Lower bounds from spin-reflection positivity for a 12-site piece of the triangular lattice in the attractive Hubbard model

The sites, with one orbital each, lie on a triangular grid:

     1
   2   3       4   5
 6   7   8   9  10
          11  12

The 20 nearest-neighbour bonds are 1–2–3, 4–5, 6–7–8–9–10, 11–12, 1–3, 2–6, 2–7, 3–7, 3–8, 4–9, 4–10, 5–10, 8–11, 9–11, 9–12 and 10–12. The Hamiltonian is H = −t Σ hᵢⱼ + U Σ nᵢ↑nᵢ↓, where hᵢⱼ = Σσ (c†ᵢσ cⱼσ + h.c.) hops along a bond. Here t = −1 and U = −8, so energies are in units of |t|.

E(N) is the lowest energy of this finite lattice model with N electrons. We certify E(10) and its even neighbours.

Bounds are rounded outwards (lower ones down, upper ones up), unless marked ≈. Differences and percentages come from the printed numbers, and errors marked < are rounded up.

Every multiplet of 10 electrons has a state with five of each spin. Its amplitudes form a 792×792 matrix W, indexed by the up and down occupations a and b. H acts as L(W) = TW + WT + D∘W, where T is the one-body operator for five spinless fermions, ∘ multiplies entries and D(a, b) = −8a·b. So D is minus a Gram matrix.

Replacing a Hermitian W by |W| can't raise that term and changes no other, so some lowest state has W₀ ⪰ 0 (Lieb). If W ≻ 0 and L(W) ⪰ eW, then E(10) tr(W₀W) = tr(W₀L(W)) ≥ e tr(W₀W). This matrix form of Barta's bound needs only 792×792 factorizations for 627,264 amplitudes. The one-electron levels are −2.098, −1.794, −1.618, −1.503, −1.279, −0.583, −0.450, 0.487, 0.618, 1.575, 3.058 and 3.588. W = 1 has L(W) = 2T − 40, so the lowest five give e ≈ 2×(−8.292) − 40 = −56.584. The best determinant found gives −43.60589 and a converged Lanczos vector −45.17908. Errors below are measured from the latter, as shares of the correlation energy between the two, 1.57319.

The matrix exp(−βT) is a number-projected BCS state, and multiplying its entries by exp(−gD), a Gutzwiller factor, keeps it positive. With tr W² = 1 and δ = 10⁻⁷ added to the diagonal, the largest e and the Rayleigh quotient bracket E(10) (a dash is below −100):

β | g = 0 | g = 0.05 | g = 0.1 | g = 0.2 | g = 0.3
0.1 | [−51.1, −43.2] | [−52.7, −42.3] | [−53.8, −41.6] | [−56, −40.8] | [−56, −40.3]
0.2 | [−47.3, −44.51] | [−49.6, −43.8] | [−51.5, −42.9] | [−54.1, −41.5] | [−56, −40.7]
0.3 | [−66, −44.48] | [−47.2, −44.57] | [−49.5, −43.8] | [−52.9, −42.0] | [−54.8, −41.0]
0.5 | [–, −42.8] | [−54.7, −44.69] | [−46.8, −44.69] | [−51.1, −42.9] | [−53.8, −41.4]
1 | [–, −39.0] | [−79, −43.0] | [−51.8, −44.69] | [−48.7, −43.8] | [−52.1, −42.0]
2 | [–, −35.6] | [−98, −40.6] | [−62, −43.4] | [−52.7, −44.0] | [−52.3, −42.3]

The best lower bound here, at β = 0.5 and g = 0.1, errs by 103%, and the best upper bound, at the same point, by 31%. Lanczos vectors grown from W = 1 needn't be positive, so δ is tuned for their lower bounds.

steps | least eigenvalue of W | δ | E(10) ≥ | error | E(10) ≤ | error
4 | −0.006 | 0.03 | −48.20 | 192% | −44.659 | 33%
8 | −0.007 | 0.03 | −47.90 | 173% | −45.000 | 11%
12 | −0.01 | 0.1 | −50.92 | 365% | −45.119 | 3.8%
16 | −0.007 | 0.1 | −51.76 | 418% | −45.161 | 1.1%
24 | −8×10⁻⁴ | 0.003 | −49.11 | 250% | −45.1774 | 0.11%
32 | −4×10⁻⁴ | 0.001 | −47.75 | 163% | −45.17885 | 0.015%
48 | 3×10⁻⁵ | 3×10⁻⁵ | −45.43 | 16% | −45.17908 | <0.0007%

After 157 Lanczos steps, W's eigenvalues begin 0.394, 0.242, 0.215, 0.214 and 0.178. With δ = 10⁻⁹ it proves −45.17911 ≤ E(10) ≤ −45.17908, in 10 s. Other sectors go the same way.

N | size of W | free electrons | E(N) ≥ | E(N) ≤ | E(N) − E(N − 2)
4 | 66 | −7.784 | −18.5473 | −18.5472 | –
6 | 220 | −11.020 | −27.5820 | −27.5819 | [−9.0348, −9.0346]
8 | 495 | −14.026 | −36.4809 | −36.4808 | [−8.8990, −8.8988]
10 | 792 | −16.584 | −45.1792 | −45.1790 | [−8.6984, −8.6981]
12 | 924 | −17.750 | −53.6456 | −53.6455 | [−8.4666, −8.4663]
14 | 792 | −18.650 | −61.8849 | −61.8848 | [−8.2394, −8.2392]

So at N = 10 the next pair costs 0.2315 to 0.2321 more than the last, against 1.392 for free electrons.